A correlation in the five-colouring problem on the square–hexagon–dodecagon lattice

The infinite square–hexagon–dodecagon lattice has sites A to L in each cell (x,y). The bonds are A–B, A–C, A–L(0,−1), B–D, B–K(1,−1), C–D, C–E, D–F, E–G, E–H, F–I, F–J, G–J(−1,0), G–K, H–I, H–K, I–L, J–L and their translates, where a bare letter means cell 0. Each site has one of the colours a, b, c, d, e, and δᵢⱼ is 1 for equal colours and 0 otherwise. The Boltzmann weight has a factor (1 − δᵢⱼ) for each bond. Bound ⟨δᵢⱼ⟩ on sites B and C, averaged over the lattice's symmetries, in any periodic Gibbs state.

Bounds are rounded outwards (lower ones down, upper ones up), and the gaps between them come from the printed numbers.

Averaging over lattice symmetries and permuting the colours keeps a state Gibbs. In a Gibbs state any finite set of free sites has Boltzmann probabilities given its boundary (the Dobrushin–Lanford–Ruelle equations), but the boundary's distribution is unknown. So any quantity's average lies between its least and greatest conditional mean, and terms that average to zero by symmetry may be added to it first. The tables give these conditional means, with one boundary state for each distinct row of means, and in each ⟨X⟩ is the wanted average. Boundary states that break an exclusion, or leave the free sites no allowed state, cannot occur and are left out.

Let site 0 = A be free, with the boundary 1 = B, 2 = C, 3 = L(0,−1). Take X = δ₁₂.
boundary | odds a:b:c:d:e | X
aaa | 0:1:1:1:1 | 1
aba | 0:0:1:1:1 | 0
X is least at aba, so ⟨X⟩ ≥ 0. X is greatest at aaa, so ⟨X⟩ ≤ 1.

Let sites 0 = A and 1 = B be free, with the boundary 2 = C, 3 = L(0,−1), 4 = D, 5 = K(1,−1). Take X = (δ₀₄ + δ₁₂)/2.
boundary | X
aaba | 1/6
aabb | 4/13
aabc | 7/20
abba | 0
abbc | 3/14
abcb | 3/7
abcd | 3/8
X is least at abba, so ⟨X⟩ ≥ 0. X is greatest at abcb, so ⟨X⟩ ≤ 3/7.

Let sites 0 = K(1,−1), 1 = A and 2 = B be free, with the boundary 3 = G(1,−1), 4 = H(1,−1), 5 = C, 6 = L(0,−1), 7 = D. Take X = δ₁₇, Y = δ₂₅ and V = δ₃₄. By symmetry ⟨X⟩ = ⟨Y⟩ and ⟨X⟩ = ⟨V⟩.
boundary | X | Y | V | X − (19/20)(X − Y) + (1/32)(X − V) | X − (8/9)(X − Y) − (1/38)(X − V)
aaaab | 13/43 | 16/43 | 1 | 0.347 | 0.3827
aaabb | 0 | 2/5 | 1 | 0.349 | 0.382
aaabc | 13/33 | 4/11 | 1 | 0.346 | 2161/5643
aabaa | 0 | 1/3 | 1 | 0.285 | 0.323
aabac | 13/33 | 3/11 | 1 | 0.260 | 0.302
aabba | 4/13 | 4/13 | 1 | 0.286 | 0.326
aabbc | 13/42 | 2/7 | 1 | 0.265 | 0.307
aabca | 2/5 | 3/10 | 1 | 0.286 | 0.327
aabcc | 0 | 9/29 | 1 | 0.264 | 0.302
aabcd | 13/32 | 9/32 | 1 | 0.269 | 0.311
abaab | 3/10 | 2/5 | 0 | 0.404 | 0.381
abaac | 10/33 | 4/11 | 0 | 0.370 | 0.349
ababb | 0 | 3/7 | 0 | 0.407 | 0.381
ababc | 5/13 | 9/26 | 0 | 0.360 | 0.340
abacb | 9/23 | 9/23 | 0 | 0.404 | 0.381
abacc | 0 | 9/23 | 0 | 0.372 | 0.348
abacd | 2/5 | 9/25 | 0 | 0.375 | 0.354
abcaa | 0 | 3/10 | 0 | 0.285 | 0.267
abcab | 9/23 | 6/23 | 0 | 0.280 | 0.265
abcad | 2/5 | 6/25 | 0 | 0.261 | 0.247
abcca | 9/29 | 8/29 | 0 | 0.287 | 0.272
abccd | 5/16 | 1/4 | 0 | 0.263 | 0.249
abcda | 9/22 | 3/11 | 0 | 0.292 | 0.277
abcdd | 0 | 3/11 | 0 | 57/220 | 0.242
abcde | 5/12 | 1/4 | 0 | 0.271 | 0.258
X − (19/20)(X − Y) + (1/32)(X − V) is least at abcdd, so ⟨X⟩ ≥ 57/220. X − (8/9)(X − Y) − (1/38)(X − V) is greatest at aaabc, so ⟨X⟩ ≤ 2161/5643.

Let sites 0 = A, 1 = B and 2 = C be free, with the boundary 3 = L(0,−1), 4 = D, 5 = K(1,−1), 6 = E. Take X = δ₀₄ and Y = δ₁₂. By symmetry ⟨X⟩ = ⟨Y⟩.
boundary | X | Y | X − (10/11)(X − Y) | X + (2/7)(X − Y)
aaaa | 0 | 1/3 | 0.303 | −0.095
aabb | 0 | 3/7 | 0.390 | −0.122
aabc | 0 | 3/10 | 3/11 | −0.086
abaa | 3/7 | 3/7 | 0.429 | 3/7
abab | 2/5 | 3/10 | 0.309 | 3/7
abac | 9/23 | 6/23 | 3/11 | 3/7
abbb | 16/43 | 13/43 | 0.309 | 0.392
abbc | 4/11 | 10/33 | 0.309 | 0.381
abcc | 9/26 | 5/13 | 0.381 | 0.335
abcd | 9/25 | 7/25 | 0.287 | 0.383
X − (10/11)(X − Y) is least at aabc and abac, so ⟨X⟩ ≥ 3/11. X + (2/7)(X − Y) is greatest at abaa, abab and abac, so ⟨X⟩ ≤ 3/7.

Using every such identity gives a linear program for the boundary states' probabilities. Each row below adds one set of free sites, which replaces any that it contains. Gaps are relative to |⟨δᵢⱼ⟩ − 1/5|, the distance from random states, which is 0.105 at the last row's midpoint.
region added | unknowns | ⟨δᵢⱼ⟩ ≥ | ⟨δᵢⱼ⟩ ≤ | gap | time
each single site | 5 | 0.000 | 1.000 | 952% | 0.02 s
A, B | 7 | 0.000 | 0.429 | 409% | 0.01 s
A, C | 14 | 0.000 | 0.429 | 409% | 0.03 s
L(0,−1), A | 25 | 0.000 | 0.429 | 409% | 0.05 s
A, B, C | 26 | 0.281 | 0.429 | 141% | 0.06 s
K(1,−1), A, B | 52 | 0.289 | 0.356 | 64% | 0.1 s
A, B, C, D | 46 | 0.289 | 0.356 | 64% | 0.07 s
A, B, C, D, E | 52 | 0.293 | 0.317 | 23% | 0.8 s

In row 7, the range is [0.281, 0.429] from one region and its own symmetries alone, the same with identities between single sites and [0.287, 0.357] with those between pairs.